Raising a lower bound one three-body moment at a time: one N–H σ bond and one lone pair of silylamine with its N–H4 bond stretched to 1.15 Å, with one electron removed

Silylamine (H₅NSi, SMILES N[SiH3]), with its N–H4 bond stretched from 1.01 to 1.15 Å. We keep 4 electrons in 5 localized RHF/6-31G* orbitals, and freeze the other 22. Filled in the mean field: 1 = σ(N–H4), 2 = sp(N). Empty: 3 = σ*(N–H4), 4 = outer sp(N), 5 = outer σ(N–H4). Outer orbitals lie beyond the valence shells.

Let a_p and b_p remove an up and a down electron from orbital p, and E_pq = a_p†a_q + b_p†b_q. Then H = Σ h_pq E_pq + ½ Σ (pq|rs) (E_pq E_rs − δ_qr E_ps) is defined by these rounded integrals, with h_pq = h_qp and (pq|rs) = (qp|rs) = (rs|pq). Any others are set to zero. That can drop small repulsion integrals, apart from their mean field, which we add to h. With that and the rounding, this H is only a model of the active space. Energies are in millihartree.
h11 = −2349, h22 = −2054, h33 = −1564, h44 = −884, h55 = −640, h12 = −113, h13 = −287, h14 = −11, h15 = 251, h23 = −50, h24 = 362, h25 = −33, h34 = 21, h35 = 66, h45 = −16
(11|11) = 685, (11|22) = 500, (11|33) = 638, (11|44) = 460, (11|55) = 547, (22|22) = 646, (22|33) = 481, (22|44) = 569, (22|55) = 517, (33|33) = 648, (33|44) = 448, (33|55) = 508, (44|44) = 535, (44|55) = 462, (55|55) = 519
(12|12) = 34, (13|13) = 172, (14|14) = 15, (15|15) = 85, (23|23) = 24, (24|24) = 127, (25|25) = 58, (34|34) = 19, (35|35) = 47, (45|45) = 21
(11|12) = 19, (11|13) = 42, (11|15) = −139, (11|23) = 20, (11|24) = −104, (11|25) = −17, (11|35) = −35, (11|45) = 10, (22|12) = 26, (22|13) = 135, (22|15) = −45, (22|23) = 10, (22|24) = −154, (22|25) = 48, (22|34) = −19, (22|35) = −26, (33|12) = 14, (33|15) = −123, (33|23) = 17, (33|24) = −110, (33|25) = −10, (33|35) = −21, (44|12) = 25, (44|13) = 116, (44|15) = −46, (44|23) = 11, (44|24) = −133, (44|25) = 38, (44|34) = −18, (44|35) = −32, (55|12) = 10, (55|13) = 88, (55|15) = −74, (55|24) = −92, (55|35) = −22
(12|15) = −19, (12|23) = 24, (12|24) = −11, (12|25) = 21, (12|34) = −21, (12|35) = −12, (12|45) = 14, (13|15) = −17, (13|24) = −75, (13|34) = −10, (13|35) = −58, (14|23) = −12, (14|34) = 10, (15|23) = −16, (15|24) = 37, (15|35) = 29, (23|34) = −16, (23|35) = −10, (24|35) = 28, (24|45) = 13

Here we take one electron away, and keep the same orbitals and geometry.

E₀ is the lowest energy of this finite-basis H for N↑ = 2 up and N↓ = 1 down electrons. Write u_p = a_p†a_p and d_p = b_p†b_p for the occupations. ⟨H⟩ is linear in the moments, the expectation values of normal-ordered products, which make up the reduced density matrices (RDMs). As H is real, we can take the state to be real, so that a product and its adjoint have the same moment. Minimizing ⟨H⟩ over all values of the moments that meet a chosen set of necessary conditions is a semidefinite program, and gives a lower bound (the variational 2-RDM method, or bootstrap).

The N-representability conditions that we impose are:
- Sum rules: ⟨(N↑ − 2)X⟩ = ⟨(N↓ − 1)X⟩ = 0, where X is 1, a_p†a_q or b_p†b_q.
- Products of occupations have the moments of some probability distribution over determinants. Any other moment has the box bounds ±0.5.
- The square O†O has ⟨O†O⟩ ≥ 0 for every real combination O of the operators in a chosen basis, so that their moment matrix ⟨A†B⟩ is positive semidefinite. It has a block for each way of changing N↑ and N↓: a†a (with b†b and 1), a†b, b†a, aa, ba, bb, a†a†, a†b†, b†b†, a, b, a† and b†. Complete blocks give the P (pair), Q (hole pair) and G (particle–hole) conditions.

This H is small enough to diagonalize, so we do that first. To make a trial state, we take the main kets of the exact lowest state, and optimize and round their amplitudes. This trial state, which we don't normalize, gives an upper bound. In its kets, pq creates the singlet pair a_p†b_q† + a_q†b_p†, pp creates a_p†b_p†, and a lone p creates a_p†.
ψ = 500|11 2⟩ − 106|22 1⟩ − 57|11 4⟩ − 45|33 2⟩ + 43|13 2⟩ − 19|12 3⟩ + 14|11 5⟩ − 12|15 2⟩ − 12|55 2⟩ + 10|33 4⟩ − 7|22 3⟩ + 6|25 1⟩ − 6|34 1⟩ + 5|13 4⟩ − 5|15 4⟩ + 5|44 1⟩ − 4|11 3⟩ − 4|23 5⟩ − 3|12 4⟩ + 3|24 1⟩ − 3|24 3⟩ − 3|44 2⟩ − 2|25 3⟩ − 2|35 1⟩ + 2|55 1⟩ + 2|55 4⟩ + |24 5⟩
Its energy is U ≈ −5185.702, and its correlation energy, counted from the determinant of its most occupied natural orbitals, is 25. The orbitals hold 1.92, 1.03, 0.04, 0.01 and 0.00 electrons. By the gap we mean U minus the lower bound, and by a gain or loss a rise or fall of the lower bound.

Let T be a product that moves one or two electrons, and let Π project on a pattern of occupations of some spin orbitals that T leaves alone, its spectators. The Cauchy–Schwarz inequality gives |⟨ΠT⟩| ≤ √(⟨ΠT†T⟩⟨ΠTT†⟩), which is the condition from a 2×2 moment matrix. For T = a1†a2, say, T†T = u2(1 − u1) and TT† = u1(1 − u2). So the right side has the probabilities of the determinants that ΠT acts on and leads to, and our distribution gives both. With one spectator for a T that moves two electrons, or two for a T that moves one, the left sides for all the patterns share a single new three-body moment z: the average of T times the spectators' occupations. Each confines z to an interval, and if the intervals don't meet, the minimizer is ruled out.

We start with these operators in the basis:
Complete blocks: aa, ba, bb, a†a†, a†b†, b†b†
The bound is then −5200.82.

At each step we add one three-body moment with its inequalities. A candidate's conflict is the highest lower end of its intervals minus the lowest upper end, which is never positive in a true state. We work it out for every new moment whose patterns can all occur. Where it is positive, we shortlist the moments with the largest conflicts, the best by a cheap score that uses ψ, and a few at random. We try each candidate by solving again, and keep the best. Those that we show or work through are picked afterwards: the winner, and a random sample of the others. Choices are made before rounding, and ties or very near ties are broken arbitrarily. Gains, losses and computed bounds follow from the rounded gaps, so a very small gain or loss shows as zero. Moments, matrix entries, weights and other diagnostics are each rounded from unrounded values, so they can disagree in the last digits, or show as zero when small. Numbers are computed in floating point unless they are called proved. Proved bounds are rounded outwards, and the windows between them come from the printed numbers, as do percentages. By the minimizer we mean the optimal moments, taken near their analytic centre if they aren't unique.

Step 1. The gap is 15.12. We try 18 candidates, and show 6.
The off-diagonal moments that lower the minimizer's energy most, relative to ψ, are ⟨a1†a2†a4a3⟩ = 0.08 (0.01 in ψ; coefficient −126 in ⟨H⟩, counting every term with this moment), ⟨a2†b1†b3a4⟩ = 0.08 (0.02 in ψ; coefficient −150 in ⟨H⟩), ⟨a1†b1†b3a3⟩ = −0.099 (−0.084 in ψ; coefficient 344 in ⟨H⟩) and ⟨a1†b1†b5a5⟩ = −0.035 (−0.022 in ψ; coefficient 170 in ⟨H⟩).
The minimizer's likeliest determinants have these probabilities (and in ψ): u1u2d1 0.91 (0.91), u1u2d2 0.044 (0.041), u1u4d1 0.0095 (0.012), u2u3d1 0.0087 (0.014), u3u4d3 0.0043 (0.0004), u2u3d3 0.0041 (0.0074), u1u4d3 0.0024 (0.0004).
(a) Take T = b1†b4 and z = ⟨u1u2T⟩. The minimizer has ⟨T⟩ = −0.0054 (−0.0038 in ψ; coefficient −22 in ⟨H⟩), ⟨u1T⟩ = −0.0071 (−0.0045 in ψ; coefficient 0 in ⟨H⟩) and ⟨u2T⟩ = −0.0073 (−0.0048 in ψ; coefficient 0 in ⟨H⟩).
For u1 = 1 and u2 = 1, |z| ≤ √(0.0000144 × 0.91) = 0.0036.
For u1 = 1 and u2 = 0, |⟨u1T⟩ − z| ≤ √(0.000045 × 0.012) = 0.0007, so −0.0078 ≤ z ≤ −0.0064.
For u1 = 0 and u2 = 1, |⟨u2T⟩ − z| ≤ √(0.000047 × 0.0087) = 0.0006, so −0.0079 ≤ z ≤ −0.0067.
For u1 = 0 and u2 = 0, |⟨T⟩ − ⟨u1T⟩ − ⟨u2T⟩ + z| ≤ √(0.00038 × 0.0030) = 0.0011, so −0.0101 ≤ z ≤ −0.0079.
The conflict is 0.0043, and adding z gains 0.00.
(b) Take T = a2†b1†b2a3 and z = ⟨u1T⟩. The minimizer has ⟨T⟩ = −0.036 (−0.0348 in ψ; coefficient 48 in ⟨H⟩).
For u1 = 1, |z| ≤ √(0 × 0.91) = 0.000.
For u1 = 0, |⟨T⟩ − z| ≤ √(0.0000053 × 0.0000055) = 0.000, so −0.036 ≤ z ≤ −0.036.
The conflict is 0.036, and adding z gains 0.16.
Other candidates:
T | spectators | conflict | gain
a1†a3 | u4, d1 | 0.024 | 2.07
a1†a5 | u2, d1 | 0.021 | 0.02
b1†b2 | u4, u5 | 0.00046 | 0.00
b1†b3 | u3, u4 | 0.042 | 3.10
We keep T = b1†b3 with spectators u3 and u4.

Step 2. The gap is 12.02. We try 15 candidates, and show 7.
(a) Take T = a1†a3 and z = ⟨u4d1T⟩. The minimizer has ⟨T⟩ = 0.095 (0.108 in ψ; coefficient −574 in ⟨H⟩), ⟨u4T⟩ = −0.009 (−0.001 in ψ; coefficient 212 in ⟨H⟩) and ⟨d1T⟩ = 0.102 (0.112 in ψ; coefficient 84 in ⟨H⟩).
For u4 = 1 and d1 = 1, |z| ≤ √(0.0034 × 0.0085) = 0.005.
For u4 = 1 and d1 = 0, |⟨u4T⟩ − z| ≤ √(0.0048 × 0.0015) = 0.003, so −0.012 ≤ z ≤ −0.006.
For u4 = 0 and d1 = 1, |⟨d1T⟩ − z| ≤ √(0.00770 × 0.91) = 0.084, so 0.018 ≤ z ≤ 0.186.
For u4 = 0 and d1 = 0, |⟨T⟩ − ⟨u4T⟩ − ⟨d1T⟩ + z| ≤ √(0.0053 × 0.053) = 0.017, so −0.019 ≤ z ≤ 0.015.
The conflict is 0.024, and adding z gains 1.62.
(b) Take T = a2†b1†b3a4 and z = ⟨u1T⟩. The minimizer has ⟨T⟩ = 0.070 (0.02 in ψ; coefficient −150 in ⟨H⟩).
For u1 = 1, |z| ≤ √(0.00093 × 0.91) = 0.029.
For u1 = 0, |⟨T⟩ − z| ≤ √(0.0047 × 0.0075) = 0.006, so 0.064 ≤ z ≤ 0.076.
The conflict is 0.035, and adding z gains 1.55.
Other candidates:
T | spectators | conflict | gain
a1†a3 | u2, d1 | 0.026 | 1.37
a1†a3 | u4, d3 | 0.019 | 0.85
a1†a5 | u2, d1 | 0.013 | 0.00
a1†b1†b3a3 | u2 | 0.025 | 1.49
a2†b1†b3a4 | u3 | 0.033 | 1.56
We keep T = a1†a3 with spectators u4 and d1.

Step 3. The gap is 10.40. We try 16 candidates, and show 9.
Off the diagonal, the energy is lowered most by ⟨a1†a2†a4a3⟩ = 0.08 (0.01 in ψ; coefficient −126 in ⟨H⟩), ⟨a2†b1†b3a4⟩ = 0.07 (0.02 in ψ; coefficient −150 in ⟨H⟩), ⟨u1a2†a4⟩ = −0.090 (−0.104 in ψ; coefficient −208 in ⟨H⟩) and ⟨d1a2†a4⟩ = −0.089 (−0.103 in ψ; coefficient −208 in ⟨H⟩).
(a) Take T = b1†b5 and z = ⟨u4u5T⟩. The minimizer has ⟨T⟩ = −0.0303 (−0.0310 in ψ; coefficient 502 in ⟨H⟩), ⟨u4T⟩ = 0.0025 (0.0010 in ψ; coefficient −92 in ⟨H⟩) and ⟨u5T⟩ = 0.0008 (0.0004 in ψ; coefficient −148 in ⟨H⟩).
For u4 = 1 and u5 = 1, |z| ≤ √(0 × 0.0013) = 0.0000.
For u4 = 1 and u5 = 0, |⟨u4T⟩ − z| ≤ √(0.00072 × 0.0078) = 0.0024, so 0.0001 ≤ z ≤ 0.0049.
For u4 = 0 and u5 = 1, |⟨u5T⟩ − z| ≤ √(0.0012 × 0.00021) = 0.0005, so 0.0003 ≤ z ≤ 0.0013.
For u4 = 0 and u5 = 0, |⟨T⟩ − ⟨u4T⟩ − ⟨u5T⟩ + z| ≤ √(0.000254 × 0.924) = 0.0153, so 0.0183 ≤ z ≤ 0.0489.
The conflict is 0.0183, and adding z gains 0.37.
(b) Take T = a1†b1†b3a3 and z = ⟨u2T⟩. The minimizer has ⟨T⟩ = −0.089 (−0.084 in ψ; coefficient 344 in ⟨H⟩).
For u2 = 1, |z| ≤ √(0.00363 × 0.91) = 0.057.
For u2 = 0, |⟨T⟩ − z| ≤ √(0.0048 × 0.0060) = 0.005, so −0.094 ≤ z ≤ −0.084.
The conflict is 0.027, and adding z gains 1.37.
Other candidates:
T | spectators | conflict | gain
a2†a4 | u1, d1 | 0.019 | 0.85
a1†a2†a4a3 | d3 | 0.025 | 0.90
b1†b5 | u1, u2 | 0.022 | 0.32
b1†b5 | u1, u4 | 0.017 | 0.18
a2†b1†b3a4 | u1 | 0.025 | 1.14
a2†b1†b3a4 | u3 | 0.025 | 1.14
a1†b5†b1a2 | u3 | 0.00034 | 0.00
We keep T = a1†b1†b3a3 with spectator u2.

Step 4. The gap is 9.03. We try 17 candidates, and show 7.
The minimizer's likeliest determinants have these probabilities (and in ψ): u1u2d1 0.91 (0.91), u1u2d2 0.044 (0.041), u2u3d1 0.014 (0.014), u1u4d1 0.0090 (0.012), u2u3d3 0.0077 (0.0074), u1u2d3 0.0064 (0.0067), u1u4d3 0.0021 (0.0004).
(a) Take T = a1†a5 and z = ⟨u2d5T⟩. The minimizer has ⟨T⟩ = −0.0224 (−0.0196 in ψ; coefficient 502 in ⟨H⟩), ⟨u2T⟩ = −0.0260 (−0.020 in ψ; coefficient −132 in ⟨H⟩) and ⟨d5T⟩ = 0.0012 (0.0008 in ψ; coefficient −148 in ⟨H⟩).
For u2 = 1 and d5 = 1, |z| ≤ √(0.00057 × 0.00065) = 0.0006.
For u2 = 1 and d5 = 0, |⟨u2T⟩ − z| ≤ √(0.000189 × 0.958) = 0.0135, so −0.0395 ≤ z ≤ −0.0125.
For u2 = 0 and d5 = 1, |⟨d5T⟩ − z| ≤ √(0.00041 × 0) = 0.0000, so 0.0012 ≤ z ≤ 0.0012.
For u2 = 0 and d5 = 0, |⟨T⟩ − ⟨u2T⟩ − ⟨d5T⟩ + z| ≤ √(0.00152 × 0.0129) = 0.0044, so −0.0068 ≤ z ≤ 0.0020.
The conflict is 0.0137, and adding z gains 0.24.
(b) Take T = a2†a4 and z = ⟨u1d1T⟩. The minimizer has ⟨T⟩ = −0.0977 (−0.105 in ψ; coefficient 724 in ⟨H⟩), ⟨u1T⟩ = −0.1031 (−0.1042 in ψ; coefficient −208 in ⟨H⟩) and ⟨d1T⟩ = −0.1025 (−0.10268 in ψ; coefficient −208 in ⟨H⟩).
For u1 = 1 and d1 = 1, |z| ≤ √(0.009006 × 0.907) = 0.0904.
For u1 = 1 and d1 = 0, |⟨u1T⟩ − z| ≤ √(0.00211 × 0.0514) = 0.0104, so −0.1135 ≤ z ≤ −0.0927.
For u1 = 0 and d1 = 1, |⟨d1T⟩ − z| ≤ √(0.00257 × 0.0140) = 0.0060, so −0.1085 ≤ z ≤ −0.0965.
For u1 = 0 and d1 = 0, |⟨T⟩ − ⟨u1T⟩ − ⟨d1T⟩ + z| ≤ √(0.00182 × 0.0085) = 0.0039, so −0.1118 ≤ z ≤ −0.1040.
The conflict is 0.0136, and adding z gains 0.70.
Other candidates:
T | spectators | conflict | gain
a2†a4 | u1, d3 | 0.011 | 0.40
b1†b5 | u1, u2 | 0.0084 | 0.34
b1†b5 | u2, u5 | 0.0090 | 0.50
a1†b1†b3a5 | u2 | 0.018 | 0.04
a3†b2†b5a4 | u5 | 0.0010 | 0.05
We keep T = a2†a4 with spectators u1 and d1.

Step 5. The gap is 8.33. We try 15 candidates, and show 8.
Off the diagonal, the energy is lowered most by ⟨a1†a2†a4a3⟩ = 0.041 (0.012 in ψ; coefficient −126 in ⟨H⟩), ⟨a2†b1†b3a4⟩ = 0.045 (0.022 in ψ; coefficient −150 in ⟨H⟩), ⟨a1†b1†b5a5⟩ = −0.037 (−0.022 in ψ; coefficient 170 in ⟨H⟩) and ⟨a1†b1†b3a3⟩ = −0.090 (−0.084 in ψ; coefficient 344 in ⟨H⟩).
Take T = b1†b5 and z = ⟨u2u5T⟩. The minimizer has ⟨T⟩ = −0.0294 (−0.0310 in ψ; coefficient 502 in ⟨H⟩), ⟨u2T⟩ = −0.0331 (−0.0319 in ψ; coefficient −90 in ⟨H⟩) and ⟨u5T⟩ = 0.0008 (0.0004 in ψ; coefficient −148 in ⟨H⟩).
For u2 = 1 and u5 = 1, |z| ≤ √(0.00063 × 0) = 0.0000.
For u2 = 1 and u5 = 0, |⟨u2T⟩ − z| ≤ √(0.000564 × 0.920) = 0.0228, so −0.0559 ≤ z ≤ −0.0103.
For u2 = 0 and u5 = 1, |⟨u5T⟩ − z| ≤ √(0.00086 × 0.0013) = 0.0011, so −0.0003 ≤ z ≤ 0.0019.
For u2 = 0 and u5 = 0, |⟨T⟩ − ⟨u2T⟩ − ⟨u5T⟩ + z| ≤ √(0.00018 × 0.0121) = 0.0015, so −0.0044 ≤ z ≤ −0.0014.
The conflict is 0.0103, and adding z gains 0.50.
Other candidates:
T | spectators | conflict | gain
a1†a5 | u2, d1 | 0.024 | 0.14
a1†a5 | u2, d5 | 0.025 | 0.26
a1†a5 | u3, d1 | 0.022 | 0.10
a2†a3 | u1, d1 | 0.022 | 0.08
b1†b5 | u1, u2 | 0.010 | 0.39
a2†b1†b3a4 | u1 | 0.013 | 0.34
a2†b1†b5a4 | u1 | 0.020 | 0.19
We keep T = b1†b5 with spectators u2 and u5.

Step 6. The gap is 7.83. We try 15 candidates, and show 9.
(a) Take T = a1†b1†b3a5 and z = ⟨u2T⟩. The minimizer has ⟨T⟩ = 0.0215 (0.007 in ψ; coefficient −34 in ⟨H⟩).
For u2 = 1, |z| ≤ √(0 × 0.91) = 0.0000.
For u2 = 0, |⟨T⟩ − z| ≤ √(0.00055 × 0.0109) = 0.0024, so 0.0191 ≤ z ≤ 0.0239.
The conflict is 0.0191, and adding z gains 0.12.
(b) Take T = a1†b1†b5a5 and z = ⟨u2T⟩. The minimizer has ⟨T⟩ = −0.032 (−0.022 in ψ; coefficient 170 in ⟨H⟩).
For u2 = 1, |z| ≤ √(0.000079 × 0.91) = 0.008.
For u2 = 0, |⟨T⟩ − z| ≤ √(0.00062 × 0.011) = 0.003, so −0.035 ≤ z ≤ −0.029.
The conflict is 0.021, and adding z gains 0.55.
Other candidates:
T | spectators | conflict | gain
a2†a3 | u1, d1 | 0.026 | 0.12
a2†a3 | u1, d2 | 0.022 | 0.05
a2†a5 | u1, d1 | 0.019 | 0.03
a2†a5 | u3, d1 | 0.023 | 0.05
b1†b5 | u1, u2 | 0.0063 | 0.09
a2†b1†b3a4 | u1 | 0.011 | 0.28
a2†b1†b5a4 | u1 | 0.020 | 0.27
We keep T = a1†b1†b5a5 with spectator u2.

Step 7. The gap is 7.28. We try 15 candidates, and show 7.
Off the diagonal, the energy is lowered most by ⟨a1†a2†a4a3⟩ = 0.041 (0.012 in ψ; coefficient −126 in ⟨H⟩), ⟨a2†b1†b3a4⟩ = 0.044 (0.022 in ψ; coefficient −150 in ⟨H⟩), ⟨b1†b2⟩ = 0.205 (0.196 in ψ; coefficient −226 in ⟨H⟩) and ⟨a1†b1†b3a3⟩ = −0.089 (−0.084 in ψ; coefficient 344 in ⟨H⟩).
The minimizer's likeliest determinants have these probabilities (and in ψ): u1u2d1 0.91 (0.91), u1u2d2 0.045 (0.041), u2u3d1 0.014 (0.014), u1u4d1 0.011 (0.012), u2u3d3 0.0083 (0.0074), u1u2d3 0.0064 (0.0067), u1u3d2 0.0020 (0.0013).
(a) Take T = a1†a5 and z = ⟨u2d5T⟩. The minimizer has ⟨T⟩ = −0.022 (−0.0196 in ψ; coefficient 502 in ⟨H⟩), ⟨u2T⟩ = −0.025 (−0.020 in ψ; coefficient −132 in ⟨H⟩) and ⟨d5T⟩ = 0.001 (0.00075 in ψ; coefficient −148 in ⟨H⟩).
For u2 = 1 and d5 = 1, |z| ≤ √(0.00067 × 0.0011) = 0.001.
For u2 = 1 and d5 = 0, |⟨u2T⟩ − z| ≤ √(0.00000009 × 0.96) = 0.000, so −0.025 ≤ z ≤ −0.025.
For u2 = 0 and d5 = 1, |⟨d5T⟩ − z| ≤ √(0.00013 × 0) = 0.000, so 0.001 ≤ z ≤ 0.001.
For u2 = 0 and d5 = 0, |⟨T⟩ − ⟨u2T⟩ − ⟨d5T⟩ + z| ≤ √(0.0015 × 0.014) = 0.005, so −0.007 ≤ z ≤ 0.003.
The conflict is 0.026, and adding z gains 0.24.
(b) Take T = a1†b1†b3a5 and z = ⟨u4T⟩. The minimizer has ⟨T⟩ = 0.024 (0.007 in ψ; coefficient −34 in ⟨H⟩).
For u4 = 1, |z| ≤ √(0.00069 × 0.011) = 0.003.
For u4 = 0, |⟨T⟩ − z| ≤ √(0 × 0.91) = 0.000, so 0.024 ≤ z ≤ 0.024.
The conflict is 0.021, and adding z gains 0.26.
Other candidates:
T | spectators | conflict | gain
a1†a5 | u3, d1 | 0.023 | 0.11
a2†a3 | u1, d1 | 0.024 | 0.10
a2†a3 | u1, d2 | 0.017 | 0.06
a1†b1†b3a5 | u2 | 0.021 | 0.26
a2†b1†b3a4 | u1 | 0.012 | 0.35
We keep T = a2†b1†b3a4 with spectator u1.

Step 8. The gap is 6.93. We try 14 candidates, and show 10.
(a) Take T = a1†b1†b3a5 and z = ⟨u2T⟩. The minimizer has ⟨T⟩ = 0.020 (0.007 in ψ; coefficient −34 in ⟨H⟩).
For u2 = 1, |z| ≤ √(0 × 0.91) = 0.000.
For u2 = 0, |⟨T⟩ − z| ≤ √(0 × 0.012) = 0.000, so 0.020 ≤ z ≤ 0.020.
The conflict is 0.020, and adding z gains 0.11.
(b) Take T = a4†b3†b2a5 and z = ⟨u3T⟩. The minimizer has ⟨T⟩ = −0.00083 (−0.0003 in ψ; coefficient 0 in ⟨H⟩).
For u3 = 1, |z| ≤ √(0 × 0.00047) = 0.00000.
For u3 = 0, |⟨T⟩ − z| ≤ √(0.000124 × 0.00146) = 0.00043, so −0.00126 ≤ z ≤ −0.00040.
The conflict is 0.00040, and adding z gains 0.04.
Other candidates:
T | spectators | conflict | gain
a1†a2 | u3, d1 | 0.0063 | 0.25
a1†a5 | u2, d1 | 0.023 | 0.22
a1†a5 | u2, d5 | 0.025 | 0.24
a2†a3 | u1, d1 | 0.022 | 0.09
a1†b1†b3a5 | u4 | 0.020 | 0.11
a1†b1†b5a3 | u2 | 0.011 | 0.04
a1†b1†b5a3 | u4 | 0.011 | 0.04
a2†b1†b5a3 | u4 | 0.010 | 0.03
We keep T = a1†a2 with spectators u3 and d1.

Step 9. The gap is 6.68. We try 18 candidates, and show 10.
Off the diagonal, the energy is lowered most by ⟨a1†a2†a4a3⟩ = 0.036 (0.012 in ψ; coefficient −126 in ⟨H⟩), ⟨a2†b1†b3a4⟩ = 0.039 (0.022 in ψ; coefficient −150 in ⟨H⟩), ⟨a1†a5⟩ = −0.024 (−0.020 in ψ; coefficient 502 in ⟨H⟩) and ⟨a1†b1†b3a3⟩ = −0.091 (−0.084 in ψ; coefficient 344 in ⟨H⟩).
(a) Take T = a2†b1†b5a4 and z = ⟨u1T⟩. The minimizer has ⟨T⟩ = −0.0198 (−0.009 in ψ; coefficient 74 in ⟨H⟩).
For u1 = 1, |z| ≤ √(0 × 0.91) = 0.0000.
For u1 = 0, |⟨T⟩ − z| ≤ √(0.00047 × 0.0134) = 0.0025, so −0.0223 ≤ z ≤ −0.0173.
The conflict is 0.0173, and adding z gains 0.17.
(b) Take T = a3†b2†b5a4 and z = ⟨u5T⟩. The minimizer has ⟨T⟩ = 0.00087 (0.0004 in ψ; coefficient 0 in ⟨H⟩).
For u5 = 1, |z| ≤ √(0.00015 × 0) = 0.00000.
For u5 = 0, |⟨T⟩ − z| ≤ √(0.000017 × 0.0017) = 0.00017, so 0.00070 ≤ z ≤ 0.00104.
The conflict is 0.00070, and adding z gains 0.16.
Other candidates:
T | spectators | conflict | gain
a1†a3 | u4, d2 | 0.0038 | 0.05
a1†a5 | u2, d5 | 0.013 | 0.12
a2†a5 | u1, d1 | 0.0087 | 0.02
a1†b1†b3a5 | u2 | 0.019 | 0.12
a1†b1†b3a5 | u3 | 0.014 | 0.05
a1†b1†b3a5 | u4 | 0.019 | 0.12
a1†b1†b4a2 | u3 | 0.00056 | 0.00
a2†b1†b5a3 | u4 | 0.010 | 0.03
We keep T = a2†b1†b5a4 with spectator u1.

Step 10. The gap is 6.51. We try 19 candidates, and show 10.
The minimizer's likeliest determinants have these probabilities (and in ψ): u1u2d1 0.91 (0.91), u1u2d2 0.045 (0.041), u2u3d1 0.013 (0.014), u1u4d1 0.012 (0.012), u2u3d3 0.0086 (0.0074), u1u2d3 0.0062 (0.0067), u1u3d2 0.0017 (0.0013).
(a) Take T = a3†a5 and z = ⟨u1d3T⟩. The minimizer has ⟨T⟩ = −0.00492 (−0.0034 in ψ; coefficient 132 in ⟨H⟩), ⟨u1T⟩ = −0.00078 (0.0002 in ψ; coefficient −36 in ⟨H⟩) and ⟨d3T⟩ = −0.00194 (−0.0007 in ψ; coefficient −42 in ⟨H⟩).
For u1 = 1 and d3 = 1, |z| ≤ √(0.00039 × 0) = 0.00000.
For u1 = 1 and d3 = 0, |⟨u1T⟩ − z| ≤ √(0.000549 × 0.00183) = 0.00100, so −0.00178 ≤ z ≤ 0.00022.
For u1 = 0 and d3 = 1, |⟨d3T⟩ − z| ≤ √(0.0000542 × 0.0092) = 0.00071, so −0.00265 ≤ z ≤ −0.00123.
For u1 = 0 and d3 = 0, |⟨T⟩ − ⟨u1T⟩ − ⟨d3T⟩ + z| ≤ √(0.001463 × 0.01448) = 0.00460, so −0.00240 ≤ z ≤ 0.00680.
The conflict is 0.00123, and adding z gains 0.05.
(b) Take T = b1†b5 and z = ⟨u1u4T⟩. The minimizer has ⟨T⟩ = −0.0304 (−0.0310 in ψ; coefficient 502 in ⟨H⟩), ⟨u1T⟩ = −0.0315 (−0.0319 in ψ; coefficient −278 in ⟨H⟩) and ⟨u4T⟩ = 0.0014 (0.0010 in ψ; coefficient −92 in ⟨H⟩).
For u1 = 1 and u4 = 1, |z| ≤ √(0.00019 × 0.0118) = 0.0015.
For u1 = 1 and u4 = 0, |⟨u1T⟩ − z| ≤ √(0.000899 × 0.906) = 0.0285, so −0.0600 ≤ z ≤ −0.0030.
For u1 = 0 and u4 = 1, |⟨u4T⟩ − z| ≤ √(0.00017 × 0.00075) = 0.0004, so 0.0010 ≤ z ≤ 0.0018.
For u1 = 0 and u4 = 0, |⟨T⟩ − ⟨u1T⟩ − ⟨u4T⟩ + z| ≤ √(0.00085 × 0.0141) = 0.0035, so −0.0032 ≤ z ≤ 0.0038.
The conflict is 0.0040, and adding z gains 0.09.
Other candidates:
T | spectators | conflict | gain
a1†a3 | u2, d2 | 0.0038 | 0.06
a1†a3 | u2, d3 | 0.0029 | 0.06
a1†a5 | u2, d1 | 0.012 | 0.13
a1†a5 | u3, d1 | 0.0050 | 0.01
a1†b1†b2a3 | u5 | 0.017 | 0.04
a1†b1†b3a5 | u2 | 0.018 | 0.12
a1†b1†b3a5 | u3 | 0.012 | 0.05
a2†b1†b4a4 | u1 | 0.017 | 0.18
We keep T = a2†b1†b4a4 with spectator u1.

Step 11. The gap is 6.33. We try 18 candidates, and show 9.
Off the diagonal, the energy is lowered most by ⟨a1†a2†a4a3⟩ = 0.034 (0.012 in ψ; coefficient −126 in ⟨H⟩), ⟨a2†b1†b3a4⟩ = 0.039 (0.022 in ψ; coefficient −150 in ⟨H⟩), ⟨a1†b1†b3a3⟩ = −0.091 (−0.084 in ψ; coefficient 344 in ⟨H⟩) and ⟨a1†a5⟩ = −0.024 (−0.020 in ψ; coefficient 502 in ⟨H⟩).
(a) Take T = a1†a2†a5a4 and z = ⟨d1T⟩. The minimizer has ⟨T⟩ = 0.0255 (0.010 in ψ; coefficient −74 in ⟨H⟩).
For d1 = 1, |z| ≤ √(0.000144 × 0.907) = 0.0114.
For d1 = 0, |⟨T⟩ − z| ≤ √(0.00054 × 0.0512) = 0.0053, so 0.0202 ≤ z ≤ 0.0308.
The conflict is 0.0088, and adding z gains 0.05.
(b) Take T = a1†b1†b2a3 and z = ⟨u4T⟩. The minimizer has ⟨T⟩ = 0.0166 (0.012 in ψ; coefficient 0 in ⟨H⟩).
For u4 = 1, |z| ≤ √(0 × 0.012) = 0.0000.
For u4 = 0, |⟨T⟩ − z| ≤ √(0 × 0.91) = 0.0000, so 0.0166 ≤ z ≤ 0.0166.
The conflict is 0.0166, and adding z gains 0.05.
Other candidates:
T | spectators | conflict | gain
a1†a3 | u4, d2 | 0.0037 | 0.05
a1†a5 | u2, d1 | 0.012 | 0.13
b1†b5 | u1, u2 | 0.0046 | 0.16
a1†b1†b2a3 | u2 | 0.017 | 0.05
a1†b1†b2a3 | u5 | 0.017 | 0.03
a1†b1†b3a5 | u4 | 0.018 | 0.10
a2†b1†b2a4 | u5 | 0.013 | 0.01
We keep T = b1†b5 with spectators u1 and u2.

With 11 three-body moments, the bound is −5191.87 and the gap is 6.17. We stop here to keep the program small. This is what each of the earlier moments is now worth:
T | spectators | gain when added | loss if removed now
b1†b3 | u3, u4 | 3.10 | 1.81
a1†a3 | u4, d1 | 1.62 | 1.14
a1†b1†b3a3 | u2 | 1.37 | 0.50
a2†a4 | u1, d1 | 0.70 | 1.26
b1†b5 | u2, u5 | 0.50 | 0.00
a1†b1†b5a5 | u2 | 0.55 | 0.56
a2†b1†b3a4 | u1 | 0.35 | 0.49
a1†a2 | u3, d1 | 0.25 | 0.25
a2†b1†b5a4 | u1 | 0.17 | 0.12
a2†b1†b4a4 | u1 | 0.18 | 0.18
For comparison, complete P, Q and G conditions with our distribution over determinants but none of these inequalities would leave a gap of 0.205. Adding the T1 and T2 conditions as well, ⟨O†O + OO†⟩ ≥ 0 for every cubic O, would leave 0.128.

The sum-of-squares certificate for the conditions that we chose, rounded to rational numbers and verified in exact arithmetic, proves E₀ ≥ −5191.87.

With the trial state, we have proved −5191.87 ≤ E₀ ≤ −5185.70, a window of 6.17, or 25% of ψ's correlation energy. Our earlier diagonalization gave E₀ ≈ −5185.83, so the lower bound is off by 6.04 and the upper by 0.13.